Moment hierarchy for the spin-1 Heisenberg model on a 3/8-depleted body-centred cubic lattice, J = (1, 0.5)

Spins 1 sit on an infinite body-centred cubic lattice with 3/8 of its sites removed. Its 3D cell has five sites (A1, A2, B, C1, C2), and B(0,0,−1) is B shifted by (0,0,−1) cells. Each cell's twelve bonds form two symmetry classes:
class 1, J₁ = 1: A1–B, A1–B(0,0,−1), A2–B, A2–B(0,−1,0) (making sheets)
class 2, J₂ = 0.5: A1–C1, A1–C1(−1,0,0), A1–C2, A1–C2(1,0,0), A2–C1, A2–C1(−1,0,0), A2–C2(0,−1,1), A2–C2(1,−1,1) (making sheets)
H = Σ J Sᵢ·Sⱼ counts each bond once, with ħ = 1. Bound the ground-state energy per site, e.

Bounds and proved ranges are rounded outwards (lower ends down, upper ends up), and a tiny safety margin can shift even round values. Gaps and percentages come from the printed numbers.

Let c₁, c₂ be the means of ⟨S·S⟩ over each class. Then e = 0.8 c₁ + 0.8 c₂. Squares give a first bound. Their four-spin terms cancel by S×S = iS, and an unbonded pair is given its extreme S·S.
Let S be A1's spin, and L₁ the sum over B, B(0,0,−1) and L₂ the sum over C1, C1(−1,0,0), C2, C2(1,0,0). For U = −5.7 S − L₁ − 0.7 L₂ + iS×(L₁ + 0.7 L₂) and V = 5.7 + S·(L₁ + 0.7 L₂),
  0 ≤ U†·U + V² = 97.47 + 31.2 S·L₁ + 22.47 S·L₂ + 3L₁² + 4.2 L₁·L₂ + 1.47 L₂².
On average S·L₁ = 2c₁, S·L₂ = 4c₂, L₁² ≤ 6, L₁·L₂ ≤ 8 and L₂² ≤ 20, so 62.4 c₁ + 89.88 c₂ ≥ −178.47.
Let S be B's spin, and L₁ the sum over A1, A1(0,0,1), A2, A2(0,1,0). For U = −5S − L₁ + iS×L₁ and V = 5 + S·L₁,
  0 ≤ U†·U + V² = 75 + 27S·L₁ + 3L₁².
On average S·L₁ = 4c₁ and L₁² ≤ 20, so 108c₁ ≥ −135.
Multiplying by 0.008901 and 0.002265 and adding gives e ≥ −1.89434 + R, with the remainder R = −0.00005 c₁ − 0.00003 c₂ (rounded away from zero). Since c₁ ≤ 1 and c₂ ≤ 1, R ≥ −0.00008. So e ≥ −1.8945.

Any state bounds e from above. These repeat a unit along the given cell vectors, perhaps with commuting or disjoint gates on top, so that interval arithmetic can evaluate them on the infinite lattice.
optimized unit | repeated by | e ≤
five unentangled spins | (1,0,0) (0,1,0) (0,0,1) | −1.6 + 10⁻⁶
five spins with 12 commuting gates exp(−iθSᶻSᶻ), one a bond, in local axes | (1,0,0) (0,1,0) (0,0,1) | −1.7754
two 10-site clusters | (2,0,0) (0,1,0) (0,1,−2) | −1.7117
two 10-site clusters joined by five 3-site and one 2-site gate | (2,0,0) (0,1,0) (0,1,−2) | −1.7666

The matrix ⟨P†Q⟩ over any list of operators is positive semidefinite in every state. A ground state averaged over symmetries keeps its energy, so entries can be equated under translations and 8 point operations, and many vanish or coincide by spin symmetries and time reversal. Optimizing over the remaining entries, or moments, is a semidefinite program, whose dual certificate is verified in interval arithmetic. Lists are centred on A1, B and C1, with 1 included, and reach is the sum of an operator's sites' distances from the centre, in bonds. For example, with A1, B, C1 as sites 0 to 2, the matrix's real part, summed over components, includes
P \ Q | S₀ | S₁ | S₂ | iS₀×S₁ | iS₀×S₂
S₀ | 2 | c₁ | c₂ | −c₁ | −c₂
S₁ | c₁ | 2 | ⟨S₁·S₂⟩ | c₁ | 0
S₂ | c₂ | ⟨S₁·S₂⟩ | 2 | 0 | c₂
iS₀×S₁ | −c₁ | c₁ | 0 | 4 − c₁ − ⟨(S₀·S₁)²⟩ | 2⟨S₁·S₂⟩ − Re⟨(S₀·S₁)(S₀·S₂)⟩
iS₀×S₂ | −c₂ | 0 | c₂ | 2⟨S₁·S₂⟩ − Re⟨(S₀·S₁)(S₀·S₂)⟩ | 4 − c₂ − ⟨(S₀·S₂)²⟩

rung | operators added (how many at each centre) | moments | e ≥ | relative gap to −1.7754 | uncertified c₁, c₂ | seconds
1 | Sᵢ to reach 1 (7+5+5) | 13 | −3.2001 | 80% | −2.00, −2.00 | <0.1
2 | Sᵢ to reach 2 (19+21+19) | 64 | −3.2001 | 80% | −2.00, −2.00 | <0.1
3 | Sᵢ·Sⱼ on bonds to reach 3 (24+24+24) | 169 | −3.2001 | 80% | −2.00, −2.00 | <0.1
4 | Sᵢ×Sⱼ on bonds to reach 3 (24+24+24) | 348 | −1.9180 | 8.0% | −1.23, −1.17 | 0.1
5 | rank-2 SᵢSⱼ on bonds to reach 3 (24+24+24) | 348 | −1.9143 | 7.8% | −1.23, −1.17 | 0.1
6 | products of spins two steps apart to reach 2 (81+66+60) | 1109 | −1.8321 | 3.2% | −1.18, −1.11 | 0.8
7 | three-spin products to reach 2 (60+24+24) | 1218 | −1.8300 | 3.1% | −1.18, −1.11 | 1
8 | Sᵢ to reach 3 (57+49+43); three-spin products to reach 4 (164+120+128) | 4272 | −1.8231 | 2.7% | −1.17, −1.10 | 23
Rank 2 is the symmetric traceless part of the tensor product, and pairs two steps apart get all three products. Three-spin products live on connected triples, as Sᵢ(Sⱼ·Sₖ) and Sᵢ·(Sⱼ×Sₖ). The levels of a six-arm star require 2c₁ + 4c₂ ≥ −7, but rungs 1, 2, 3, 4 and 5 have −12.00, −12.00, −12.00, −7.14 and −7.14. Rung 6 has −6.80.

Starting from rung 7's −1.8300, each group of operators is either dropped or extended by one shell, and the extensions' gains were used to choose rung 8:
operators | e ≥ if dropped | next reach (how many) | moments | e ≥ if extended
Sᵢ | −1.9046 | 3 (57+49+43) | 1637 | −1.8259
Sᵢ·Sⱼ on bonds | −1.8394 | 5 (78+68+60) | 1913 | −1.8298
Sᵢ×Sⱼ on bonds | −1.8996 | 5 (78+68+60) | 2604 | −1.8266
rank-2 SᵢSⱼ on bonds | −1.8300 | not run | – | –
products of spins two steps apart | −1.8603 | not run | – | –
three-spin products | −1.8321 | 3 (132+104+104) | 2221 | −1.8241
Dropping Sᵢ costs most, 0.0746 or 137% of that rung's gap. Of the extensions that were run, that of three-spin products gains most, 0.0059 or 11% of that rung's gap.

Rung 8 raises the −1.8945 worked out above to −1.8231, with a separate certificate that isn't printed. So −1.8231 ≤ e ≤ −1.7754, which is 0.1754 to 0.2231 below the unentangled state's −1.6. Quantum Monte Carlo on 1080 sites at temperature 1/20 gives an uncertified −1.8011 ± 0.0003, 46% of the way from the lower bound to the upper. Minimizing and maximizing a mean under rung 7 and e ≤ −1.7754 bounds it too.
symmetry-averaged mean | rung 8, uncertified | best trial state | proved range
c₁ | −1.175 | −1.138 | −1.225 to −1.052
c₂ | −1.104 | −1.082 | −1.167 to −0.995
S·S on A1–A2 (2 steps) | 0.929 | not run | ≥ 0.656
S·S on A1–A1(1,0,0) (2 steps) | 0.886 | not run | ≥ 0.389
S·S on A1–B(1,0,0) (3 steps) | −0.870 | not run | −1.134 to −0.280
S·S on A1–B(0,−1,0) (3 steps) | −0.879 | not run | −1.256 to −0.321
S·S on A1–A1(0,1,0) (4 steps) | 0.895 | not run | not run

At other values of J₂, rung 7 and a state with commuting gates, its repeating unit and angles chosen afresh for each row, give these bounds, beside the rung's uncertified means:
J₂ | e ≥ | e ≤ | relative gap | c₁ | c₂ | S·S on A1–A2
−0.1 | −1.1262 | −1.0947 | 2.9% | −1.22 | 0.92 | 0.96
0.1 | −1.1397 | −1.1002 | 3.6% | −1.22 | −1.02 | 0.94
0.3 | −1.4781 | −1.4323 | 3.2% | −1.20 | −1.08 | 0.93
0.7 | −2.1885 | −2.1236 | 3.1% | −1.16 | −1.13 | 0.92
0.9 | −2.5509 | −2.4750 | 3.1% | −1.14 | −1.14 | 0.92
1.3 | −3.2826 | −3.1836 | 3.1% | −1.12 | −1.15 | 0.92